The 4pπ level of NeN¹⁶⁺ at R = 2 bohr

An electron in ℝ³ has H = −½Δ − 10/r_A − 7/r_B in atomic units, with A and B fixed 2 apart. In ξ = (r_A+r_B)/2 and η = (r_B−r_A)/2, 4pπ has axial angular momentum m = 1, 2 nodes in ξ and no node in η. We enclose the 4pπ eigenvalue E.

Bounds are rounded outwards (lower ones down, upper ones up). Gaps and percentages come from the printed numbers, unless stated otherwise.

At R = 0 the level is the 4p state of charge 17, at −289/32. At large R, 4pπ becomes A's n = 4 parabolic state with n₁ = 2, n₂ = 0, at −25/8.

With E = −(1/2)p², 2r_Ar_B(H−E) splits into
X = −∂(ξ²−1)∂ + 1/(ξ²−1) + p²(ξ²−1) − 34ξ on ξ > 1 and Y = −∂(1−η²)∂ + 1/(1−η²) + p²(1−η²) − 6η on |η| < 1.
Let α be X's third eigenvalue, and β Y's lowest. Both grow with p, and they cancel at the p of 4pπ. So any p and λ with α ≥ λ ≥ −β prove E ≥ −(1/2)p², and the reverse inequalities prove the reverse.

For a lower bound take p = 3.27 and λ = −6.8, and put ν = 34/2p = 1700/327 and x = 6.54(ξ−1). Expand in Laguerre functions, f = √x e^(−x/2) Σ cₖLₖ⁽¹⁾(x), whose squared norms go as the binomials C(k+1,1). X is the diagonal 13.08(k+1) − ν(ν−1) − 34, plus D†D with D = x d/dx + x/2 − 1373/327, minus 3.27/(x+13.08). D†D is a sum of squares that link neighbouring k. The last term is −1/4 plus more squares, since f²x/(x+13.08) is the minimum of (f−d)² + xd²/13.08 over a second series d with coefficients dₖ. Dropping the squares that reach k ≥ 4 can only lower X + 6.8. It leaves a diagonal tail ≥ 16.1 and this form, exact in the proof and rounded here:
−36.20c₀² − 46.24c₁² − 30.12c₂² + 12.17c₃² + (3.699c₀ + 2c₁)² + 2(2.699c₁ + 3c₂)² + 3(1.699c₂ + 4c₃)² + 0.25(c₀ − d₀)² + 0.5(c₁ − d₁)² + 0.75(c₂ − d₂)² + (c₃ − d₃)² + 0.03823(d₀ − d₁)² + 0.1147(d₁ − d₂)² + 0.2294(d₂ − d₃)².
Gaussian elimination, here and below on the exact form, gives the pivots 0.288 (d₀), −22.5 (c₀), 0.648 (d₁), −25.1 (c₁), 1.07 (d₂), 7.11 (c₂), 1.18 (d₃), 2.53 (c₃). Each negative one counts an eigenvalue under λ, and with 2 negative pivots, α ≥ −6.8.

On series Σ (2l+1)uₗPₗ⁽¹⁾(η) of associated Legendre functions, Y − 6.8 has the form Σ C(l+1,2)[(2l+1)(l²+l−12.8)uₗ² + 6(l+2)(uₗ−uₗ₊₁)² + 10.6929(l+2)(l+3)(uₗ−uₗ₊₂)²/(2l+3)]. Dropping the squares that reach l ≥ 7 leaves a tail ≥ 43.2 and this symmetric 6×6 band matrix:
l | diagonal | to l+1 | to l+2 | pivot
1 | 11.26 | −18 | −25.66 | 11.3
2 | 79.65 | −72 | −91.65 | 50.9
3 | 457.9 | −180 | −213.9 | 148
4 | 1688 | −360 | −408.3 | 532
5 | 4042 | −630 | – | 2168
6 | 9010 | – | – | 7880
With no negative pivot, β ≥ 6.8 and E ≥ −(1/2)(3.27)² ≥ −5.347.

For an upper bound keep every square, but set the coefficients with k ≥ 4 or l ≥ 7 to zero, which can only raise α and β. At p = 3.25, λ = −7 and ν = 68/13, X + 7 gives
−36.38c₀² − 46.76c₁² − 31.14c₂² + 10.48c₃² + (3.731c₀ + 2c₁)² + 2(2.731c₁ + 3c₂)² + 3(1.731c₂ + 4c₃)² + 4(0.7308c₃)² + 0.25(c₀ − d₀)² + 0.5(c₁ − d₁)² + 0.75(c₂ − d₂)² + (c₃ − d₃)² + 0.03846(d₀ − d₁)² + 0.1154(d₁ − d₂)² + 0.2308(d₂ − d₃)² + 0.3846d₃²,
with pivots 0.288 (d₀), −22.4 (c₀), 0.649 (d₁), −25.3 (c₁), 1.08 (d₂), 6.61 (c₂), 1.56 (d₃), −3.75 (c₃), so α < −7. Y − 7 gives Σ C(l+1,2)[(2l+1)(l²+l−13)uₗ² + 6(l+2)(uₗ−uₗ₊₁)² + 10.5625(l+2)(l+3)(uₗ−uₗ₊₂)²/(2l+3)], which is about −35 at (u₁, u₂, u₃, u₄, u₅, u₆) = (18, 8, 3, 1, 0, 0). So β < 7 and E < −5.281.

Keeping N Laguerre and L Legendre terms, and tuning p, gives these bounds on E. The spreads are the distances between the two bounds on α, and on β, at the true p.
N | L | α spread | β spread | lower | upper | gap/(−E) | time
0 | 0 | – | – | −8.87 | none | – | 7 ms
4 | 2 | 0.05 | 10 | −6.72 | −5.11 | 30% | 7 ms
4 | 4 | 0.05 | 1 | −5.51 | −5.30 | 3.9% | 10 ms
4 | 6 | 0.05 | 0.01 | −5.3260 | −5.3168 | 0.17% | 9 ms
5 | 8 | 7×10⁻⁵ | 4×10⁻⁵ | −5.320858 | −5.320842 | 0.00030% | 8 ms
6 | 10 | 1×10⁻⁶ | 5×10⁻⁸ | −5.32084769 | −5.32084755 | 2.6×10⁻⁶% | 8 ms
The first row, with no squares, solves 12p + 17/p − 289/p² = 38.25. With long cuts but one whole group of squares omitted, the bound is −6.56 without D†D (23% too low), −6.41 without p²(1−η²) (20% too low), −5.73 without 6(1−η) (7.7% too low) and −5.3296 without the differences of the dₖ (0.16% too low).

Uncertified, the eigenfunctions of X and Y for 4pπ have ⟨ξ⟩ = 1.893, ⟨ξ²⟩ = 4.200, ⟨η⟩ = 0.649 and ⟨η²⟩ = 0.486. So ⟨1/r_A⟩ = (1.893 + 0.649)/(4.200 − 0.486) = 0.684, ⟨1/r_B⟩ = (1.893 − 0.649)/(4.200 − 0.486) = 0.335. Their unrounded values give ⟨−½Δ⟩ = 3.87 and, by the virial theorem, dE/dR = 0.73.

Stretching NeN¹⁶⁺ in 4pπ, cuts that reach a gap of 0.01% before rounding give:
R | p | N | L | E
1 | 1.8 | 5 | 5 | [−6.4359, −6.4355]
2 | 3.3 | 5 | 7 | [−5.3210, −5.3208]
3 | 4.6 | 5 | 8 | [−4.7831, −4.7827]
5 | 7.3 | 5 | 10 | [−4.2467, −4.2464]
8 | 11 | 5 | 13 | [−3.8825, −3.8823]
15 | 20 | 5 | 17 | [−3.5564, −3.5562]